Barta's bound for the Heisenberg model on a 7-site fragment of the square lattice

For 7 spins 1/2, H = Σ Sᵢ·Sⱼ over 7 bonds: 1–3, 2–3, 2–4, 3–5, 4–5, 5–6, 6–7. Bound the lowest energy E with total Sᶻ = 1/2, and the step from E to the lowest energy with Sᶻ = 3/2.

Bounds are rounded outwards (lower ones down, upper ones up) unless marked “about”. Errors and the step's range come from the printed bounds.

Rotating the sublattice {3,4,6} by π about z (Marshall) makes every exchange element −1/2, so E ≥ min Hψ/ψ for any ψ > 0 on the 35 configurations with 3 spins down. By Lieb–Mattis the ground state has spin (4 − 3)/2 = 1/2, so E is its energy. If a counts antiparallel bonds, ψ = 1 has Hψ/ψ = 1.75 − a. As a is at most 7 and averages 7×2×3×4/(7×6) = 4, −5.25 ≤ E ≤ −2.250.

Take ψ = tᵃ with t = 1.36. Exchanging an antiparallel bond's spins adds −½t^(the change in a) to the diagonal energy. The worst configuration at each a:
a | configurations | down spins of the worst | Hψ/ψ
7 | 1 | {3,4,6} | −1.75 − ½(t⁻¹ + 2t⁻² + 3t⁻³ + t⁻⁴) ≥ −3.401
6 | 3 | {3,4,7} | −1.25 − ½(t + t⁻¹ + 3t⁻² + t⁻³) ≥ −3.308
5 | 6 | {2,3,6} | −0.75 − ½(t² + 2 + 2t⁻¹) ≥ −3.411
4 | 13 | {3,5,6} | −0.25 − ½(t³ + 2t + 1) ≥ −3.368
3 | 9 | {4,5,6} | 0.25 − ½(t⁴ + t² + t) ≥ −3.066
2 | 3 | {1,2,3} | 0.75 − ½(t⁴ + t²) ≥ −1.886
So E ≥ −3.411. Raising t worsens the row a = 5, and lowering it a = 7. Numerically, those values of a hold 24% and 31% of the true state's weight.

For comparison, H is the sum of the stars of 2 and 3 bonds around {3,4,6}, with the minima −(2 + 2)/4 and −(3 + 2)/4, so E ≥ −2×1 − 1.25 = −3.25.

The eigenvector certifies −3.07618 ≤ E ≤ −3.07617. Barta's and Rayleigh's bounds, each optimized, with parameters counted after symmetry and errors relative to that upper end:
  tᵃ (1 parameter): −3.409 (11%) and −2.912 (5.3%)
  a factor per bond and site (13 parameters): −3.152 (2.5%) and −3.062 (0.46%)
  + pairs at distance 2 (19 parameters): −3.118 (1.4%) and −3.0736 (0.084%)
  + all pairs (20 parameters): −3.110 (1.1%) and −3.0740 (0.071%)
Rayleigh's best t is about 1.541, and at its unrounded value Barta's bound is about −4.5.

With 2 spins down, such functions give [−2.1447, −2.144699]. So by them alone the step lies between −2.1447 + 3.074 = 0.9293 and −2.144699 + 3.11 = 0.965301. That sector's eigenvector certifies [−2.144700, −2.144699], and the two eigenvectors narrow the difference to [0.93147, 0.931481].